Choosing operators to bound an ionization energy: the π electrons of the molecule C=CN=O

The molecule C₂H₃NO (SMILES C=CN=O, with its heavy atoms numbered from the left). Bond lengths in Å: C1–C2 1.33; N–O 1.22. We keep 4 electrons in 4 atom-centred combinations of RHF/6-31G orbitals, and freeze the other 26. They are 1 = p(C1), 2 = p(C2), 3 = p(N), 4 = p(O).

Let a_p and b_p remove an up and a down electron from orbital p, and E_pq = a_p†a_q + b_p†b_q. Then H = Σ h_pq E_pq + ½ Σ (pq|rs) (E_pq E_rs − δ_qr E_ps) is defined by these rounded integrals, with h_pq = h_qp and (pq|rs) = (qp|rs) = (rs|pq). Any others are set to zero. That can drop small repulsion integrals, apart from their mean field, which we add to h. With that and the rounding, this H is only a model of the active space. Energies are in millihartree.
h11 = −1042, h22 = −1269, h33 = −1440, h44 = −1455, h12 = −137, h13 = 7, h14 = 1, h23 = −118, h24 = 1, h34 = −146
(11|11) = 613, (11|22) = 330, (11|33) = 213, (11|44) = 150, (22|22) = 627, (22|33) = 330, (22|44) = 224, (33|33) = 759, (33|44) = 377, (44|44) = 806
(12|12) = 5, (23|23) = 3, (34|34) = 5
(11|12) = −12, (11|14) = 4, (11|23) = −2, (11|34) = −2, (22|12) = −13, (22|23) = −5, (22|34) = −3, (33|12) = −4, (33|23) = −10, (33|24) = 2, (33|34) = −15, (44|12) = −3, (44|14) = 4, (44|23) = −2, (44|34) = −15

Let E₁ be the lowest energy of this finite-basis H for 4 electrons with total spin 0 (sector 1), and E₂ that for 3 electrons with total spin 1/2 (sector 2), in the same orbitals. To bound E₂ − E₁ we need both energies from both sides. ⟨H⟩ is linear in the moments γ_pq = ⟨E_pq⟩ and Γ(pq|rs) = ⟨E_pq E_rs⟩ − δ_qr γ_ps, the spin-free one- and two-electron reduced density matrices (RDMs). As H is real, we can take the state to be real, with γ_pq = γ_qp and Γ(pq|rs) = Γ(rs|pq) = Γ(qp|sr). Minimizing ⟨H⟩ over all values of the moments that meet a chosen set of necessary conditions is a semidefinite program, and gives a lower bound (the variational 2-RDM method, or bootstrap).

Our operators are the excitations E_pq, the triplet excitations M_pq = √6 b_p†a_q, the singlet pairs S_pq = b_q a_p + b_p a_q, the triplet pairs T_pq = √6 a_q a_p, the hole pairs S† and T†, and c_p = √2 a_p and c†. The square roots only clear fractions. Averaging a state over all directions of its spin leaves γ and Γ unchanged, so we always do so, for trial states too. Then γ and Γ determine the averages of our operators' products. Normal ordering gives
⟨E_pq†E_rs⟩ = δ_pr γ_qs + Γ(qp|rs)
⟨M_pq†M_rs⟩ = 3δ_pr γ_qs − Γ(qp|rs) − 2Γ(qs|rp)
⟨S_pq†S_rs⟩ = Γ(pr|qs) + Γ(ps|qr)
⟨c_p†c_q⟩ = γ_pq
For holes, add 2δ_pq w_rs + 2δ_rs w_pq − δ_ps w_rq − δ_rq w_ps to each Γ(pq|rs), where w = δ − γ.

The N-representability conditions that we impose are:
- Sum rules, two for the number of electrons and one for the total spin: in sector 1, Σ γ_pp = 4, Σ_r Γ(pq|rr) = 3γ_pq and Σ_r Γ(pr|rq) = 0, and in sector 2, Σ γ_pp = 3, Σ_r Γ(pq|rr) = 2γ_pq and Σ Γ(pq|qp) = 0.
- Box bounds: 0 ≤ γ_pp ≤ 2, 0 ≤ Γ(pp|qq) ≤ 4, and any other γ is within ±1 and Γ within ±2.
- ⟨A†A⟩ ≥ 0 for each single operator A above.
- The square O†O has ⟨O†O⟩ ≥ 0 for every real combination O of the operators in a chosen basis, so that their moment matrix ⟨A†B⟩ is positive semidefinite. It has a block for each type of operator, and the constant 1 counts as type E. Complete blocks give the P (S, T), Q (S†, T†) and G (E, M) conditions.

This H is small enough to diagonalize, so we do that first. To make a trial state for each sector, we take the main kets of its exact lowest state, and optimize and round their amplitudes. Each trial state, which we don't normalize, gives an upper bound. In its kets, pq creates the singlet pair a_p†b_q† + a_q†b_p†, pp creates a_p†b_p†, and a lone p creates a_p†.
ψ₁ = 50|12 34⟩ + 42|12 44⟩ + 39|22 34⟩ + 33|22 44⟩ + 32|11 34⟩ + 24|12 33⟩ + 22|11 44⟩ − 19|14 33⟩ + 16|22 33⟩ + 15|11 33⟩ + 15|13 44⟩ − 13|14 22⟩ − 13|24 33⟩ + 12|23 44⟩ − 10|14 23⟩ + 7|11 24⟩ − 5|13 22⟩ + 3|11 23⟩
Its energy is U₁ ≈ −4011.881, and its correlation energy, counted from the determinant of its most occupied natural orbitals, is 77. The orbitals hold 0.92, 1.03, 0.89 and 1.16 electrons.

ψ₂ = 50|34 2⟩ + 47|34 1⟩ + 38|44 2⟩ + 30|33 2⟩ + 30|44 1⟩ − 29|22 4⟩ + 28|33 1⟩ − 20|23 4⟩ − 17|33 4⟩ + 14|24 1⟩ − 13|12 4⟩ − 13|22 3⟩ − 11|13 4⟩ + 10|44 3⟩ + 8|23 1⟩ − 6|11 4⟩ − 6|12 3⟩ − 3|11 3⟩
Its energy is U₂ ≈ −3586.570, and its correlation energy, counted from the determinant of its most occupied natural orbitals, is 59. The orbitals hold 0.44, 0.67, 0.88 and 1.01 electrons. We also solve each sector with complete blocks beforehand, and use those bounds and the exact energies to decide when to stop.

Each sector's gap is its U minus its lower bound, a gain is a rise of that bound, and the window on E₂ − E₁ is the sum of the two gaps. We use one basis for both sectors. We start with an empty basis. The bounds are then −5005 and −4431.

At each step we look for single operators or groups of up to three that would rule out either sector's minimizer, and shortlist them by cheap estimates that use the trial states. We try each candidate by solving both sectors again, and keep the one that narrows the window most per operator. Those that we show or work through are picked afterwards: the winner, the best for each sector alone, and a sample that favours the better ones. We give each with the lowest eigenvalue that its block would have at each sector's minimizer. It can gain only where that is negative. Choices are made before rounding, and ties or very near ties are broken arbitrarily. Gains, losses and computed bounds follow from the rounded gaps, so a very small gain or loss shows as zero. Moments, matrix entries, weights and other diagnostics are each rounded from unrounded values, so they can disagree in the last digits, or show as zero when small. Numbers are computed in floating point unless they are called proved. Proved bounds are rounded outwards, and their differences come from the printed numbers. By the minimizer we mean the optimal moments, taken near their analytic centre if they aren't unique.

The dual solution is a certificate: it writes ⟨H⟩ as the bound plus nonnegative terms, such as weighted squares. A term's slack is its value in ψ, so the slacks add up to the gap and show where the bound, or ψ, falls short. In a tight certificate, an operator's square can therefore have a large weight only if the operator nearly annihilates ψ. A certificate's split into squares isn't unique, so squares that we quote in different places can come from different splits.

Step 1. The gaps are 993 and 844. We try 14 candidates, and show 7.
Sector 2. The off-diagonal moments that lower the minimizer's energy most, relative to ψ₂, are γ23 = 1 (0.39 in ψ₂; coefficient −236 in ⟨H⟩, counting every term with this moment), γ12 = 1 (0.51 in ψ₂; coefficient −274 in ⟨H⟩), γ34 = 1 (0.76 in ψ₂; coefficient −292 in ⟨H⟩) and Γ(12|22) = 2 (0.07 in ψ₂; coefficient −26 in ⟨H⟩).
The minimizer in sector 1 has Γ(34|34) = −2 (0.22 in ψ₁; coefficient 5 in ⟨H⟩), Γ(33|34) = 2 (0.32 in ψ₁; coefficient −30 in ⟨H⟩), Γ(34|44) = 2 (0.53 in ψ₁; coefficient −30 in ⟨H⟩), Γ(33|33) = 0, Γ(33|44) = 0, Γ(34|43) = 0 and Γ(44|44) = 0. For O = S33 − S34 + S44,
⟨O†O⟩ = 2Γ(33|33) + [Γ(33|44) + Γ(34|43)] + 2Γ(44|44) − 4Γ(33|34) + 4Γ(34|34) − 4Γ(34|44) = 0.00 + 0.00 + 0.00 − 8.00 − 8.00 − 8.00 = −24.00, against 0.1 in ψ₁.
add | eigenvalue in sector 1 | in sector 2 | gain in sector 1 | in sector 2
E11, E33 | −1.0 | −0.25 | 37 | 9
E21, E22 | −2.0 | −2.3 | 38 | 42
E22, E44 | −1.0 | −0.75 | 37 | 30
E33, E34 | −2.0 | −2.3 | 50 | 56
M13, M14 | −9.0 | −6.0 | 32 | 8
S33, S34 | −4.0 | −4.0 | 50 | 48
S33, S34, S44 | −8.0 | −8.0 | 112 | 110
We keep S33, S34 and S44. The operator S34 − 0.9 S44 takes an electron from the antibonding combination of p(N) and p(O), φ3 − 0.9φ4 (where φ_p is orbital p), which holds only 0.19 electrons. So its square averages to only 0.16 in ψ₁, against 1.4 for S34 alone. The new certificate in sector 1 has S34 in the square of S34 − 0.49 S33 − 0.49 S44, with weight 13, and its cross terms with S34 supply −26 of the coefficient −30 of Γ(34|44) in ⟨H⟩.

Step 2. The gaps are 881 and 734. We try 12 candidates, and show 7.
Sector 1. Terms with most slack, taking at most one from each block: 248(1 − γ23) has 170; 304(1 − γ34) has 55; 298(1 − γ12) has 42.
The minimizer in sector 2 has Γ(12|22) = 2 (0.07 in ψ₂; coefficient −26 in ⟨H⟩), γ11 = 0.5, γ12 = 1, γ22 = 1, Γ(12|21) = 0 and Γ(22|22) = 0. For O = E21 − 0.9 E22,
⟨O†O⟩ = [γ11 + Γ(12|21)] + 0.81[γ22 + Γ(22|22)] − 1.8[γ12 + Γ(12|22)] = 0.50 + 0.81 − 5.40 = −4.09, against 0.05 in ψ₂.
add | eigenvalue 1 | eigenvalue 2 | gain 1 | gain 2
E11, E12 | −2.0 | −2.3 | 34 | 37
E21, E22 | −2.0 | −2.3 | 38 | 42
M41, M42 | −9.0 | −6.6 | 24 | 11
S14 | −3.1 | −3.8 | 16 | 16
S22 | −4.0 | −4.0 | 6 | 6
S23 | −3.5 | −4.2 | 32 | 32
S34†, S44† | −2.0 | −1.8 | 290 | 124
We keep S34† and S44†. To see why S44† and S34† go together, note that S44†|12 33⟩ = −S34†|12 34⟩. These kets have amplitudes 24 and 50 in ψ₁, so they cancel in S44† + 0.48 S34†. Its square averages to 0.0051 in ψ₁, against 0.26 for S44† alone. The new certificate in sector 1 has S34† in the square of S44† + 0.77 S34†, with weight 94, and its cross terms with S34† supply all of the coefficient −292 of γ34 in ⟨H⟩.

Step 3. The gaps are 591 and 610. We try 16 candidates, and show 9.
Sector 1. Slack in each block or other part of the certificate, leaving out any that rounds to zero: box bounds 426, single operators 106, S 45, S† 14.
Sector 1. Terms with most slack: 248(1 − γ23) has 170; 298(1 − γ12) has 42; the square of S33 − 0.14 S44 + 0.06 S34 with weight 112 has 41.
Sector 1. Off the diagonal, the energy is lowered most by γ23 = 1 (0.31 in ψ₁; coefficient −236 in ⟨H⟩), γ34 = 1 (0.82 in ψ₁; coefficient −292 in ⟨H⟩) and Γ(12|22) = 2 (0.46 in ψ₁; coefficient −26 in ⟨H⟩).
The minimizer in sector 2 has γ12 = 1 (0.51 in ψ₂; coefficient −274 in ⟨H⟩), γ11 = 0.56 and γ22 = 0.46. For O = c1 − c2,
⟨O†O⟩ = γ11 + γ22 − 2γ12 = 0.56 + 0.46 − 2.00 = −0.98, against 0.09 in ψ₂.
add | eigenvalue 1 | eigenvalue 2 | gain 1 | gain 2
E11, E33 | −0.90 | −0.36 | 36 | 0
E21, E22 | −1.6 | −2.5 | 31 | 46
S22 | −4.0 | −4.0 | 6 | 6
S22, S23 | −7.9 | −8.2 | 50 | 50
S23 | −4.0 | −4.4 | 32 | 32
S24 | −1.6 | −0.40 | 0 | 0
S14† | −1.5 | −1.5 | 6 | 5
S33† | −1.5 | −1.4 | 14 | 52
c1, c2 | 0 | −0.49 | 0 | 134
We keep c1 and c2. The operator c2 − 1.3 c1 takes an electron from the antibonding combination of p(C2) and p(C1), φ2 − 1.3φ1, which holds only 0.03 electrons. So its square averages to only 0.082 in ψ₂, against 0.67 for c2 alone. The new certificate in sector 2 has c2 in the square of c1 − 0.98 c2, with weight 148.

Step 4. The gaps are 591 and 476. We try 17 candidates, and show 8.
The minimizer in sector 2 has γ13 = −1 (0.13 in ψ₂; coefficient 14 in ⟨H⟩), γ23 = 1 (0.39 in ψ₂; coefficient −236 in ⟨H⟩), γ11 = 0.55, γ12 = 0.56, γ22 = 0.57 and γ33 = 1.00. For O = c1 − c2 + c3,
⟨O†O⟩ = γ11 + γ22 + γ33 − 2γ12 + 2γ13 − 2γ23 = 0.55 + 0.57 + 1.00 − 1.12 − 2.00 − 2.00 = −3.00, against 0.46 in ψ₂.
add | eigenvalue 1 | eigenvalue 2 | gain 1 | gain 2
S14 | −3.5 | −3.7 | 14 | 15
S22, S23 | −7.9 | −8.1 | 50 | 50
S23 | −4.0 | −4.4 | 32 | 32
S24 | −1.6 | −0.35 | 0 | 0
S23† | −0.28 | −0.51 | 0 | 0
S33† | −1.5 | −1.5 | 14 | 64
c3 | −1.0 | −1.0 | 28 | 61
c4 | −0.00050 | −0.42 | 0 | 1
We keep c3, which takes an electron from p(N).

Step 5. The gaps are 563 and 415. We try 17 candidates, and show 8.
Sector 2. Terms with most slack: the square of c3 − 0.79 c2 − 0.47 c1 with weight 95 has 99; the square of S33† with weight 47 has 40; 18(2 − Γ(12|22)) has 35.
The minimizer in sector 2 has Γ(33|34) = 0.03 (0.33 in ψ₂; coefficient −30 in ⟨H⟩), γ34 = 0.94 (0.76 in ψ₂; coefficient −292 in ⟨H⟩), γ33 = 1.00 (0.88 in ψ₂), γ44 = 0.81, Γ(33|33) = 0.00, Γ(33|44) = 0.51 and Γ(34|43) = 0.51. For O = S33† + 0.7 S34†,
⟨O†O⟩ = [4 − 4γ33 + 2Γ(33|33)] + 0.49[2 − γ33 − γ44 + Γ(33|44) + Γ(34|43)] + 1.4[2Γ(33|34) − 2γ34] = 0.00 + 0.59 − 2.55 = −1.96, against 0.33 in ψ₂.
add | eigenvalue 1 | eigenvalue 2 | gain 1 | gain 2
E21, E22 | −1.6 | −2.0 | 31 | 36
S14 | −3.7 | −3.9 | 14 | 15
S22 | −4.0 | −4.0 | 6 | 6
S13† | −2.5 | −1.2 | 3 | 0
S14† | −1.9 | −1.4 | 6 | 3
S24† | −2.6 | −0.76 | 3 | 0
S33† | −1.5 | −1.5 | 14 | 76
c1†, c2†, c3† | −1.0 | −0.19 | 144 | 19
We keep S33†, which puts a singlet pair into p(N). Note that S33†|44 2⟩ = −S34†|34 2⟩. These kets have amplitudes 38 and 50 in ψ₂, so they cancel in S33† + 0.76 S34†. Its square averages to 0.34 in ψ₂, against 0.85 for S33† alone. The new certificate in sector 2 has S33† in the square of S34† + S44† + 0.66 S33†, with weight 45, and its cross terms with S33† supply −119 of the coefficient −292 of γ34 in ⟨H⟩.

Step 6. The gaps are 549 and 339. We try 18 candidates, and show 10.
Sector 2. Slack by part: box bounds 188, single operators 39, S 8, S† 3, c 101.
The minimizer in sector 1 has Γ(23|33) = 2 (0.15 in ψ₁; coefficient −20 in ⟨H⟩), Γ(22|33) = 1, Γ(23|32) = 1 and Γ(33|33) = 0. For O = S33 − 0.8 S23,
⟨O†O⟩ = 2Γ(33|33) + 0.64[Γ(22|33) + Γ(23|32)] − 3.2Γ(23|33) = 0.00 + 1.28 − 6.40 = −5.12, against 0.30 in ψ₁.
add | eigenvalue 1 | eigenvalue 2 | gain 1 | gain 2
E11, E12 | −2.0 | −2.0 | 34 | 32
E21, E22 | −2.0 | −2.0 | 38 | 36
E32, E33 | −1.5 | −2.2 | 25 | 29
S13 | −2.3 | −0.56 | 4 | 0
S14 | −3.1 | −3.9 | 16 | 16
S23 | −3.5 | −4.5 | 32 | 32
S24 | −2.1 | −0.35 | 3 | 0
S14† | −1.3 | −1.5 | 8 | 5
S24† | −3.3 | −1.4 | 6 | 0
c1†, c2†, c3† | −1.0 | −0.072 | 144 | 2
We keep S23, which takes a singlet pair from p(C2) and p(N).

Step 7. The gaps are 517 and 307. We try 18 candidates, and show 10.
The minimizer in sector 1 has γ23 = 1 (0.31 in ψ₁; coefficient −236 in ⟨H⟩), γ22 = 1, γ33 = 1, Γ(22|33) = 1.00, Γ(23|32) = 1.00, Γ(23|33) = 0.03 and Γ(33|33) = 0.00. For O = S33† + 0.6 S23†,
⟨O†O⟩ = [4 − 4γ33 + 2Γ(33|33)] + 0.36[2 − γ22 − γ33 + Γ(22|33) + Γ(23|32)] + 1.2[2Γ(23|33) − 2γ23] = 0.00 + 0.72 − 2.33 = −1.61, against 0.68 in ψ₁.
add | eigenvalue 1 | eigenvalue 2 | gain 1 | gain 2
E11, E12 | −2.0 | −2.0 | 34 | 32
M11, M21 | −3.0 | −5.0 | 16 | 26
S11, S12, S22 | −9.2 | −9.3 | 102 | 98
S12 | −0.072 | −0.27 | 0 | 0
S14 | −3.1 | −3.9 | 15 | 15
S13† | −3.1 | −1.0 | 7 | 0
S14† | −1.3 | −1.5 | 7 | 5
S23† | −1.4 | −1.4 | 82 | 21
c4 | −0.56 | −1.1 | 4 | 11
c1†, c2†, c3† | −1.0 | −0.076 | 144 | 2
We keep S23†, which puts a singlet pair into p(C2) and p(N). The new certificate in sector 1 has S23† in the square of S33† + 0.62 S23† + …, with weight 90, and its cross terms with S23† supply −223 of the coefficient −236 of γ23 in ⟨H⟩.

Step 8. The gaps are 435 and 285.9. We try 17 candidates, and show 8.
Sector 2. Terms with most slack: the square of c3 − 0.63 c1 − 0.49 c2 with weight 74 has 73; 18(2 − Γ(12|22)) has 35; 16(2 − Γ(11|12)) has 32.
The minimizer in sector 2 has Γ(12|12) = −2 (0.02 in ψ₂; coefficient 5 in ⟨H⟩), Γ(11|12) = 2 (0.01 in ψ₂; coefficient −24 in ⟨H⟩), Γ(12|22) = 2 (0.07 in ψ₂; coefficient −26 in ⟨H⟩), Γ(11|11) = 0, Γ(11|22) = 0, Γ(12|21) = 0 and Γ(22|22) = 0. For O = S11 − S12 + S22,
⟨O†O⟩ = 2Γ(11|11) + [Γ(11|22) + Γ(12|21)] + 2Γ(22|22) − 4Γ(11|12) + 4Γ(12|12) − 4Γ(12|22) = 0.00 + 0.00 + 0.00 − 8.00 − 8.00 − 8.00 = −24.00, against 0.1 in ψ₂.
add | eigenvalue 1 | eigenvalue 2 | gain 1 | gain 2
E21, E22 | −1.9 | −1.9 | 36 | 36.0
M41, M42 | −9.0 | −4.9 | 24 | 5.2
S11, S12, S22 | −9.2 | −9.3 | 101 | 98.5
S24 | −1.3 | −1.8 | 0 | 0.0
S22† | −3.8 | −3.7 | 12 | 11.1
S24† | −2.1 | −1.1 | 0 | 0.0
c4 | −0.48 | −0.80 | 2 | 6.2
c1†, c2†, c3† | −1.0 | −0.17 | 84 | 8.7
We keep S11, S12 and S22. The operator S12 − 1.1 S11 takes an electron from the antibonding combination of p(C2) and p(C1), φ2 − 1.1φ1, which holds only 0.11 electrons. So its square averages to only 0.18 in ψ₁, against 1.3 for S12 alone. The new certificate in sector 1 has S12 in the square of S22 + 0.9 S11 − 0.16 S12, with weight 31, and its cross terms with S12 supply −20 of the coefficient −26 of Γ(12|22) in ⟨H⟩.

Step 9. The gaps are 334 and 187.4. We try 18 candidates, and show 8.
Sector 2. Slack by part: box bounds 47, single operators 25, S 23, S† 17, c 75.
Sector 2. Off the diagonal, the energy is lowered most by γ23 = 0.89 (0.39 in ψ₂; coefficient −236 in ⟨H⟩), γ12 = 0.62 (0.51 in ψ₂; coefficient −274 in ⟨H⟩) and Γ(11|14) = −2 (0.01 in ψ₂; coefficient 8 in ⟨H⟩).
The minimizer in sector 2 has Γ(11|14) = −2 (0.01 in ψ₂; coefficient 8 in ⟨H⟩), Γ(11|11) = 0, Γ(11|44) = 0.15 and Γ(14|41) = −0.04. For O = S11 + S14,
⟨O†O⟩ = 2Γ(11|11) + [Γ(11|44) + Γ(14|41)] + 4Γ(11|14) = 0.00 + 0.11 − 8.00 = −7.89, against 0.18 in ψ₂.
add | eigenvalue 1 | eigenvalue 2 | gain 1 | gain 2
E11, E41, E44 | −1.7 | −3.0 | 14 | 20.2
E22, E44 | −0.92 | −0.39 | 44 | 5.2
M11, M41 | −4.7 | −5.0 | 16 | 13.1
S14 | −4.8 | −5.6 | 31 | 31.4
S12† | −0.14 | −0.16 | 0 | 3.7
S13† | −3.3 | −1.4 | 8 | 0.0
S14† | −1.4 | −1.4 | 8 | 4.4
S22† | −1.4 | −1.3 | 31 | 36.1
We keep S22†, which puts a singlet pair into p(C2).

Step 10. The gaps are 303 and 151.3. We try 17 candidates, and show 8.
Sector 1. Slack by part: box bounds 43, single operators 52, S 139, S† 37, c 32.
Sector 1. Terms with most slack: the square of S22 + 0.95 S11 + 0.76 S12 − 0.46 S33 + … with weight 24 has 124; the square of S33† + 0.92 S23† + 0.82 S22† − 0.48 S44† + … with weight 32 has 36.
Sector 2. Terms with most slack: the square of c3 − 0.71 c1 − 0.46 c2 with weight 40 has 42; the square of S23† + 0.92 S22† − 0.83 S44† + 0.74 S33† + … with weight 18 has 19; 8.0(2 + Γ(11|14)) has 16.
The minimizer in sector 1 has Γ(11|33) = 2.00 (0.82 in ψ₁), γ11 = 1, γ33 = 1.00, Γ(11|11) = 0 and Γ(33|33) = 0.20. For O = E11 − E33,
⟨O†O⟩ = [γ11 + Γ(11|11)] + [γ33 + Γ(33|33)] − 2Γ(11|33) = 1.00 + 1.20 − 4.00 = −1.80, against 0.60 in ψ₁.
add | eigenvalue 1 | eigenvalue 2 | gain 1 | gain 2
E11, E33 | −0.90 | 0.34 | 59 | 0.0
S13 | −2.7 | −1.9 | 4 | 0.0
S14 | −4.8 | −5.5 | 31 | 30.9
S24 | −2.5 | −2.1 | 4 | 0.0
S11† | −0.0080 | −0.000006 | 0 | 0.0
S12† | −2.1 | −0.84 | 116 | 32.4
S14† | −1.3 | −1.5 | 8 | 5.2
c4 | −0.44 | −0.77 | 2 | 9.8
We keep S12†, which puts a singlet pair into p(C1) and p(C2). Note that S22†|11 34⟩ = −S12†|12 34⟩. These kets have amplitudes 32 and 50 in ψ₁, so they cancel in S22† + 0.64 S12†. Its square averages to 0.13 in ψ₁, against 0.59 for S22† alone. The new certificate in sector 1 has S12† in the square of S22† + 0.89 S12† − 0.34 S33† + 0.27 S44† + …, with weight 51, and its cross terms with S12† supply −183 of the coefficient −274 of γ12 in ⟨H⟩.

Step 11. The gaps are 187.1 and 118.9. We try 14 candidates, and show 9.
Sector 1. Slack by part: box bounds 49, single operators 67, S 37, S† 24, c 10.
Sector 1. Terms with most slack: the square of S11 − 0.44 S44 + 0.35 S33 − 0.31 S23 + … with weight 52 has 34; the square of S11† with weight 36 has 27.
Sector 1. Off the diagonal, the energy is lowered most by γ23 = 0.57 (0.31 in ψ₁; coefficient −236 in ⟨H⟩), γ12 = 0.99 (0.86 in ψ₁; coefficient −274 in ⟨H⟩), Γ(11|14) = −2 (−0.10 in ψ₁; coefficient 8 in ⟨H⟩) and Γ(14|44) = −2 (−0.15 in ψ₁; coefficient 8 in ⟨H⟩).
The minimizer in sector 1 has Γ(11|14) = −2 (−0.10 in ψ₁; coefficient 8 in ⟨H⟩), Γ(14|44) = −2 (−0.15 in ψ₁; coefficient 8 in ⟨H⟩), γ11 = 1.00, γ14 = −1, γ44 = 1.22, Γ(11|11) = 0.00, Γ(11|44) = 1.46, Γ(14|41) = 0.02 and Γ(44|44) = 0.49. For O = M41 − 0.8 M11 − 0.5 M44,
⟨O†O⟩ = [3γ11 − 2Γ(11|44) − Γ(14|41)] + 0.64[3γ11 − 3Γ(11|11)] + 0.25[3γ44 − 3Γ(44|44)] + 4.8Γ(11|14) − [3γ14 − 3Γ(14|44)] − 0.8[Γ(11|44) + 2Γ(14|41)] = 0.06 + 1.92 + 0.55 − 9.60 − 3.00 − 1.20 = −11.27, against 2.3 in ψ₁.
add | eigenvalue 1 | eigenvalue 2 | gain 1 | gain 2
E11, E14, E41 | −2.5 | −3.2 | 11.6 | 17.1
E11, E41 | −1.0 | −1.8 | 7.9 | 15.7
M11, M41, M44 | −6.0 | −5.2 | 22.8 | 18.2
M14, M44 | −4.6 | −3.7 | 12.6 | 10.0
S14 | −4.8 | −5.6 | 27.1 | 31.5
S24 | −3.1 | −1.9 | 2.0 | 0.0
S11† | −1.6 | −0.29 | 90.6 | 9.2
S24† | −3.6 | −3.1 | 7.9 | 0.0
c4 | −0.55 | −0.84 | 9.6 | 9.2
We keep S11†, which puts a singlet pair into p(C1). The operator S11† + 1.1 S12† puts an electron into the bonding combination of p(C1) and p(C2), φ1 + 1.1φ2, which already holds 1.84 electrons. So its square averages to only 0.22 in ψ₁, against 0.76 for S11† alone. The new certificate in sector 1 has S11† in the square of S11† + 0.74 S12† − 0.33 S23† − 0.21 S44† + …, with weight 55, and its cross terms with S11† supply −161 of the coefficient −274 of γ12 in ⟨H⟩.

Step 12. The gaps are 96.5 and 109.7. We try 14 candidates, and show 7.
Sector 1. Terms with most slack: the square of E42 with weight 29 has 10; 4.0(2 − Γ(12|24)) has 8.
The minimizer in sector 1 has Γ(14|44) = −2 (−0.15 in ψ₁; coefficient 8 in ⟨H⟩), γ11 = 0.94, γ14 = −1, γ44 = 1.16, Γ(11|44) = 1.07, Γ(14|41) = −0.07 and Γ(44|44) = 0.44. For O = S44† + 0.9 S14†,
⟨O†O⟩ = [4 − 4γ44 + 2Γ(44|44)] + 0.81[2 − γ11 − γ44 + Γ(11|44) + Γ(14|41)] + 1.8[2Γ(14|44) − 2γ14] = 0.24 + 0.73 − 3.60 = −2.63, against 1.0 in ψ₁.
add | eigenvalue 1 | eigenvalue 2 | gain 1 | gain 2
E13, E43 | −1.4 | 0.45 | 15.4 | 0.0
M11, M41 | −4.6 | −4.8 | 12.5 | 12.8
S14 | −4.9 | −5.6 | 27.1 | 31.9
S13† | −2.9 | −1.5 | 5.8 | 0.0
S14† | −2.2 | −2.2 | 12.0 | 11.3
S24† | −3.2 | −3.1 | 7.9 | 0.0
c4 | −0.37 | −0.80 | 4.7 | 7.7
We keep S14, which takes a singlet pair from p(C1) and p(O).

Step 13. The gaps are 69.4 and 77.8. We try 11 candidates, and show 7.
Sector 1. Slack by part: box bounds 14, single operators 37, S 7, S† 9, c 2.
Sector 1. Terms with most slack: the square of E42 with weight 29 has 10; the square of S24† with weight 25 has 8.
The minimizer in sector 2 has γ14 = −1 (−0.06 in ψ₂; coefficient 2 in ⟨H⟩), γ11 = 0.48, γ13 = 0.42, γ33 = 0.81, γ34 = 0.77 and γ44 = 1.00. For O = c1 + 0.9 c4 − 0.7 c3,
⟨O†O⟩ = γ11 + 0.81γ44 + 0.49γ33 + 1.8γ14 − 1.4γ13 − 1.26γ34 = 0.48 + 0.81 + 0.40 − 1.80 − 0.59 − 0.97 = −1.67, against 0.46 in ψ₂.
add | eigenvalue 1 | eigenvalue 2 | gain 1 | gain 2
E21, E33, E42 | −2.0 | −2.2 | 9.4 | 10.0
E24, E33 | −1.5 | −1.3 | 6.6 | 5.4
S13 | −1.8 | −2.3 | 1.0 | 0.0
S13† | −0.62 | −0.74 | 0.0 | 0.0
S14† | −1.5 | −2.2 | 2.6 | 5.0
S24† | −1.2 | −2.4 | 2.5 | 0.0
c4 | −0.37 | −0.80 | 4.9 | 7.8
We keep c4, which takes an electron from p(O).

With 19 operators added, the gaps are 64.5 and 70.0. We stop here to keep the program small. Complete blocks would leave 2.467 and 2.881.

The sum-of-squares certificate for the conditions that we chose, rounded to rational numbers and verified in exact arithmetic, proves E₁ ≥ −4076.5. These are some of its main squares:
weight | operator | slack
71 | S11 − 0.66 S12 + 0.18 S23 − 0.08 S34 + … | 1
58 | S44 − 0.76 S34 + 0.3 S23 − 0.1 S22 + … | 1
57 | S11† + 0.78 S12† − 0.24 S23† + 0.12 S34† + … | 1
56 | S33† + 0.56 S34† + 0.52 S23† − 0.11 S12† | 4

The sum-of-squares certificate for the conditions that we chose, rounded to rational numbers and verified in exact arithmetic, proves E₂ ≥ −3656.7. These are some of its main squares:
weight | operator | slack
106 | S44 − 0.49 S34 − 0.19 S33 + 0.16 S12 + … | 1
96 | c2 − 0.78 c1 − 0.47 c3 + 0.06 c4 | 5
58 | S44† + 0.79 S34† + 0.37 S33† − 0.29 S12† + … | 2
21 | S22† + 0.98 S23† + 0.97 S12† + 0.87 S33† + … | 6

With the trial states, we have proved −4076.5 ≤ E₁ ≤ −4011.8 and −3656.7 ≤ E₂ ≤ −3586.5, and so 355.1 ≤ E₂ − E₁ ≤ 490.0. In particular, sector 1 is the lower. This holds for this rounded H, and is not a bound for the real molecule. Our earlier diagonalization gave E₂ − E₁ ≈ 425.3.